A strict-correlation bound on the ground state of five electrons hopping on 9 sites of a honeycomb lattice

A finite lattice model has five spin-polarized electrons, at most one per site. Along two unit vectors at 60°, the sites are A (0,0), B (0,1), C (1,1), D (3,1), E (1,2), F (2,2), G (4,2), H (2,3), J (3,3):

  A
   B C   D
      E F   G
         H J

The gate-screened pair energy 100(1/r − 1/√(r² + 4)) is rounded to w = 55, 20, 15, 8, 6, 4, 3, 2, 2, 1, 1 at squared distances r² = 1, 3, 4, 7, 9, 12, 13, 19, 21, 27, 28. A neutralizing background, −(5/9)Σ_j w_ij, gives the rounded site energies v = A −52, B −84, C −100, D −86, E −107, F −129, G −68, H −102, J −89. With n_i counting the particles on site i, the Hamiltonian is Ĥ = T + Σ v_i n_i + W, where W is the total repulsion and T hops with amplitude −t = −5 along the bonds AB, BC, CE, DF, EF, FH, GJ, HJ. E₀ is its lowest eigenvalue.

Bounds are rounded outwards (lower ones down, upper ones up). Gaps come from the printed numbers.

The pair energies are
   B  C  D  E  F  G  H  J
A 55 20  3  8  4  1  2  1
B    55  6 20  8  2  4  2
C       15 55 20  3  8  4
D          20 55 20 20 15
E             55  6 20  8
F                15 55 20
G                   20 55
H                      55

Upper bounds. Without hopping, the best configuration (list of occupied sites) is BDEGH, with repulsion 6 + 20 + 2 + 4 + 20 + 20 + 20 + 6 + 20 + 20 = 138 and site energy −447, so E₀ ≤ −309. A trial vector from diagonalizing 126 states gives E₀ ≤ −317.71, with ⟨n⟩ = A 0.20, B 0.79, C 0.19, D 0.89, E 0.82, F 0.14, G 0.88, H 0.94, J 0.16 (rounding makes them total 5.01). Gaps are relative to the 8.71 that hopping gains.

Lower bounds. For any potential u, Ĥ = (T + Σ (v_i + u_i) n_i) + (W − Σ u_i n_i). The first part describes free fermions, and is at least the sum of its lowest filled levels, which are rounded down here. The second is classical, and is at least its minimum over the 126 configurations.
1. Take u = 0. The filled levels sum to −131.48 − 109.11 − 102.94 − 98.51 − 88.34 = −530.38. The classical minimum is 112, at ACDGH. So E₀ ≥ −418.38 (gap 1156%).
2. Take u = −v, which leaves bare hopping. The filled levels sum to −10.08 − 7.75 − 5.72 − 2.43 + 0.00 = −25.98. The classical minimum is 138 − 447 = −309, at BDEGH. So E₀ ≥ −334.98 (gap 198%).
3. Take the mean field of the trial occupations, Σ_{j≠i} w_ij ⟨n_j⟩, rounded and shifted: u = (10, 0, 70, 21, 29, 123, 5, 23, 75). The filled levels sum to −85.07 − 79.85 − 78.71 − 65.40 − 63.49 = −372.52. The classical minimum is 157 − 299 = −142, at ACDFJ. So E₀ ≥ −514.52 (gap 2260%).
4. Maximize over u, which is Kohn–Sham theory with the strictly correlated functional, and round: u = (0, 30.5, 49, 32, 54.5, 78, 18, 49.5, 44.5). The filled levels sum to −61.88 − 59.73 − 55.67 − 54.78 − 51.64 = −283.70. The classical minimum is 157 − 203.5 = −46.5, at ACDFJ (tied with ACFGH, ACFGJ and BDEGH). So E₀ ≥ −330.20 (gap 143%).

Before u is rounded, mixtures of the free ground states and of the classical minima share one density, A 0.43, B 0.57, C 0.43, D 0.83, E 0.57, F 0.43, G 0.73, H 0.71, J 0.29 (uncertified; rounding makes them total 4.99). The determinant of the filled levels is itself a trial state, with energy at most −305.7, which is worse than not hopping at all. The gap of 12.49 has two sources: the trial vector lies 6.26 above step 4's sum of levels and 6.23 above its classical minimum. Eight of the vector's likeliest configurations are
configuration | repulsion W | Σu | W − Σu above its minimum | probability
BDEGH | 138 | 184.5 | 0 | 0.568
BDEHJ | 170 | 211 | 5.5 | 0.081
ADEGH | 120 | 154 | 12.5 | 0.073
ACFGH | 148 | 194.5 | 0 | 0.041
BCDGH | 153 | 179 | 20.5 | 0.040
ACDGH | 112 | 148.5 | 10 | 0.038
BEFGH | 205 | 230.5 | 21 | 0.028
BCFGH | 190 | 225 | 11.5 | 0.018

Changing the hopping, with u optimized anew and each gap relative to that hopping's gain:
t | E₀ ≥, with u = 0 | E₀ ≥, best u | E₀ ≤ | gap
1 | −415.2 | −311.318 | −309.359 | 546%
3 | −416.3 | −320.32 | −312.19 | 255%
5 | −418.4 | −330.20 | −317.71 | 143%
10 | −428.7 | −355.52 | −338.57 | 57%
30 | −510.5 | −458.46 | −438.01 | 16%
100 | −863.3 | −821.53 | −799.38 | 4.5%